Bounds on the magnetization of the Kondo–Hubbard model on the triangular tube at n = 1

Spin-½ electrons move on an infinite one-dimensional lattice with sites A, B and C in each cell. Each site i also has a localized spin ½, labelled i′. Each cell's bonds, with the far end's cell offset in brackets, are of two types:
  α (legs): A–A(1), B–B(1), C–C(1)
  β (rungs): A–B, A–C, B–C
Each site has four bonds.

  H = −Σ_bonds t T_ij + Σ_sites [U d_i + J_K S_i·S_i′],

with T_ij = Σ_σ (c†_iσ c_jσ + h.c.), n_i = n_i↑ + n_i↓, d_i = n_i↑ n_i↓ and S_i the spin at i. Here t = 1, U = 8 and J_K = 2. There is n = 1 electron per site. Let m be twice the total Sᶻ per site, and e(m) the lowest energy per site at that m. How large can m be in a ground state, with and without a field term −b m?

Bounds are rounded outwards (lower ones down, upper ones up), the lines' intercepts down and trial values Φ up. Percentages come from the printed numbers, and the percentage of saturation is rounded up.

Lower bounds come from Anderson's argument. In a symmetry-averaged state equivalent terms have equal means, so one cell of H − μ Σ n_i − 2bSᶻ has the same mean as any cluster operator h with the same total coefficient for each type of term. That mean is at least the lowest level of h over all particle numbers. All sites are equivalent. The coefficients are optimized on the sites A0 B0 A1, and then on A0 A1 B1 C1 A2, there with T_ij and S_i·S_j allowed on further pairs, in 8 s a point. Sites are named by position, so B1 is site B of cell 1. Upper bounds are from matrix-product states of bond dimension up to 56. The gap between the two is given relative to the energy 0.191 that the lowest trial state gains over uncorrelated sites, filled at random so as to minimize just the on-site terms. These have energy −1.500.

At m = 1/3, with sites numbered from 1 as listed, the coefficients on three sites, at μ = 4.4 and b = 0.33, round to
  h = −3 T_13 − 3 T_12 + 4.34 S_1·S_1′ + 0.83 S_2·S_2′ + 0.83 S_3·S_3′ + 23.14 d_1 + 0.43 d_2 + 0.43 d_3 − 11.97 n_1 − 0.61 n_2 − 0.62 n_3 − 1.46 Sᶻ_1 − 0.26 Sᶻ_2 − 0.26 Sᶻ_3 − 1.16 Sᶻ_1′ − 0.41 Sᶻ_2′ − 0.41 Sᶻ_3′.
With 0, 1, 2, … electrons the lowest levels are about −0.99, −16.78, −18.58, −19.415, −19.383, −18.38, −3.39. The proved minimum gives e ≥ [−19.4149 + 4.4 × 3 + 0.33]/3 ≥ −1.962. A separate certificate, not shown, has less rounded coefficients, and its own minimum over all particle numbers gives −1.961.

At m = 5/3, the coefficients on three sites, at μ = 2.67 and b = 2.58, round to
  h = −3 T_13 − 3 T_12 + 2.01 S_1·S_1′ + 1.99 S_2·S_2′ + 2 S_3·S_3′ + 18.36 d_1 + 2.82 d_2 + 2.82 d_3 − 7.85 n_1 − 0.08 n_2 − 0.08 n_3 − 7.13 Sᶻ_1 − 4.18 Sᶻ_2 − 4.17 Sᶻ_3 − 5.19 Sᶻ_1′ − 5.15 Sᶻ_2′ − 5.14 Sᶻ_3′.
The levels are about −7.74, −20.30, −21.973, −21.991, −19.31, −14.98, 0.24. The proved minimum gives e ≥ [−21.9913 + 2.67 × 3 + 2.58 × 5]/3 ≥ −0.361.

The table's other lower bounds, including all those on 5 sites, come from separate certificates that are not shown. Unless stated otherwise, what follows uses the better lower bound in each row. Full polarization is m = 2. Each certificate holds at every m, as a line of slope b below e(m).
m | lower bound, 3 sites | lower bound, 5 sites | upper bound | gap | the better bound's line
0 | −2.035 | −1.715 | −1.691 | 13% | −1.715
1/3 | −1.961 | −1.536 | −1.412 | 65% | −1.754 + 0.654m
2/3 | −1.840 | −1.299 | −1.113 | 97% | −1.836 + 0.805m
1 | −1.595 | −1.007 | −0.792 | 113% | −1.96 + 0.953m
4/3 | −1.221 | −0.654 | −0.426 | 119% | −2.252 + 1.198m
5/3 | −0.361 | −0.130 | −0.003 | 66% | −3.279 + 1.889m
The fully polarized state is a single product state, with e(2) = 0.5 exactly.

Without a field, no line may lie above a trial energy at the ground state's m. Here the state with m = 0 reaches −1.691, so m ≤ (−1.691 + 1.754)/0.654 ≤ 0.10. That is 5% of saturation at most. By convexity and spin reversal e(0) is the minimum, so full polarization costs at least 0.500 + 1.691 = 2.191 and at most 0.500 + 1.715 = 2.215 per site. To beat the state with m = 5/3, saturation needs b ≥ (0.500 + 0.003)/(1/3) ≥ 1.509.

In a field, m minimizes e − bm. A line a + sm and a trial value Φ of e − bm then require a + (s − b)m ≤ Φ.
  At b = 0.4 the state with m = 0 reaches −1.691, so m ≤ (−1.691 + 1.754)/(0.654 − 0.4) ≤ 0.25.
  At b = 0.8 the state with m = 0 reaches −1.691, so m ≤ (−1.691 + 2.252)/(1.198 − 0.8) ≤ 1.41.
  At b = 1.1 the state with m = 4/3 reaches −1.892, so m ≥ (−1.892 + 1.754)/(0.654 − 1.1) ≥ 0.30 and m ≤ (−1.892 + 3.279)/(1.889 − 1.1) ≤ 1.76.
  At b = 1.5 the state with m = 5/3 reaches −2.503, so m ≥ (−2.503 + 1.960)/(0.953 − 1.5) ≥ 0.99.

Convexity also brackets the field that holds a given m between chords:
  m = 1/3: b ≥ (−1.536 + 1.691)/(1/3) ≥ 0.46 and b ≤ (−0.426 + 1.536) ≤ 1.11
  m = 2/3: b ≥ (−1.299 + 1.691)/(2/3) ≥ 0.58 and b ≤ (−0.003 + 1.299) ≤ 1.30
  m = 1: b ≥ (−1.007 + 1.691) ≥ 0.68 and b ≤ (−0.003 + 1.007)/(2/3) ≤ 1.51
  m = 4/3: b ≥ (−0.654 + 1.691)/(4/3) ≥ 0.77 and b ≤ (0.500 + 0.654)/(2/3) ≤ 1.74
  m = 5/3: b ≥ (−0.130 + 0.792)/(2/3) ≥ 0.99 and b ≤ (0.500 + 0.130)/(1/3) ≤ 1.89